Intermediate Hamiltonians for the attractive Hellmann potential in two dimensions

In the continuum in two dimensions, H = −½∇² + V(r) in atomic units, with V(r) = −(1 + 10e^(−2r))/r. Bound the lowest level E with |m| = 1, by splitting off a solvable Coulomb Hamiltonian H₀ and projecting the rest on N functions. Errors, in brackets, are relative to the binding energy.

Bounds are rounded outwards (lower ones down, upper ones up), and the Sturmians' κ and Z in the safe direction. Errors come from the printed numbers.

Write H = H₀ + W with W > 0. By Cauchy–Schwarz, W ≥ Σ|i⟩(B⁻¹)ᵢⱼ⟨j| for any N functions, where Bᵢⱼ = ⟨i|1/W|j⟩. Bazley takes H₀'s lowest eigenstates, so the levels are bounded below by those of an N×N matrix, but capped at the first level of H₀ that is left out. Ritz's upper bound uses ⟨i|W|j⟩ in place of B⁻¹. Integrals and eigenvalues are enclosed in interval arithmetic, and errors are measured from the middle of a validated node count's interval. The tables give that matrix's lowest eigenvalue, the cap, and the resulting bounds.

For |m| = 1, −11.4773332 < E < −11.4773331, and the next level is between −0.5400 and −0.5399. The base potential −11/r leaves W = 10(1 − e^(−2r))/r. H₀'s levels begin −242/9, −9.68 and −242/49, and its first two reduced radial functions are r^(3/2) e^(−22r/3) and (1 − 44r/15)r^(3/2) e^(−22r/5). In the first, ⟨1/W⟩ ≈ 0.0651664, whose inverse 15.3453 replaces ⟨W⟩ = 15.57248. For N = 2, with normalized functions, B ≈ [[0.065166392, −0.0063982933], [−0.0063982933, 0.10292927]] and B⁻¹ ≈ [[15.43957, 0.9597549], [0.9597549, 9.775070]].
N | matrix's lowest | cap | lower | Ritz | lower, next level
1 | −11.5436 | −9.68 | −11.544 (0.58%) | −11.31 (1.5%) | −9.68 (1690%)
2 | −11.5286 | −242/49 | −11.529 (0.45%) | −11.435 (0.37%) | −4.94 (815%)
3 | −11.5228 | −242/81 | −11.523 (0.40%) | −11.448 (0.26%) | −2.99 (454%)
4 | −11.5203 | −2 | −11.521 (0.38%) | −11.452 (0.22%) | −2.00 (270%)
6 | −11.5183 | −242/225 | −11.519 (0.36%) | −11.455 (0.19%) | −1.076 (99%)

Bound Coulomb states are not complete, but the Sturmians Sₙ, which are r^(3/2) e^(−κr) times Laguerre polynomials orthonormal in the weight 1/r, are. With a base −Z/r, they make H₀ + ½κ² diagonal, with entries κ(n + 1.5) − Z for n = 0, 1, …. Projecting W on Sₙ/r then proves E ≥ −½κ² if that diagonal plus B⁻¹ is positive, and no omitted entry is negative. Any Z ≥ 11 keeps W positive, and Z is taken about as large as the omitted entries allow. The Ritz column uses its own κ, at which −½κ² is its result. For N = 1, κ = 4.89 and Z = 12.2 give the entries −4.865 and 0.025, and B⁻¹ ≈ 4.86569 lifts the first to 0.00069. For N = 2, κ = 4.7989 and Z = 16.7 give the entries −9.50165, −4.70275 and 0.09615. Then B ≈ [[0.1028369, 0.01684309], [0.01684309, 0.09479788]], and the sum [[0.513942, −1.77951], [−1.77951, 6.16218]] has determinant 0.00035.
N | κ | Z | lower | Sturmian Ritz | time
1 | 4.89 | 12.2 | −11.96 (4.2%) | −8.6 (25%) | 70 ms
2 | 4.7989 | 16.7 | −11.515 (0.33%) | −11.07 (3.5%) | 0.2 s
3 | 4.7923 | 21 | −11.4831 (0.050%) | −11.414 (0.55%) | 0.3 s
4 | 4.79122 | 26 | −11.47790 (0.0049%) | −11.4682 (0.080%) | 0.4 s
6 | 4.7911057 | 35 | −11.477347 (0.00012%) | −11.47711 (0.0019%) | 0.8 s
From below, two Sturmians beat the best result with six bound states.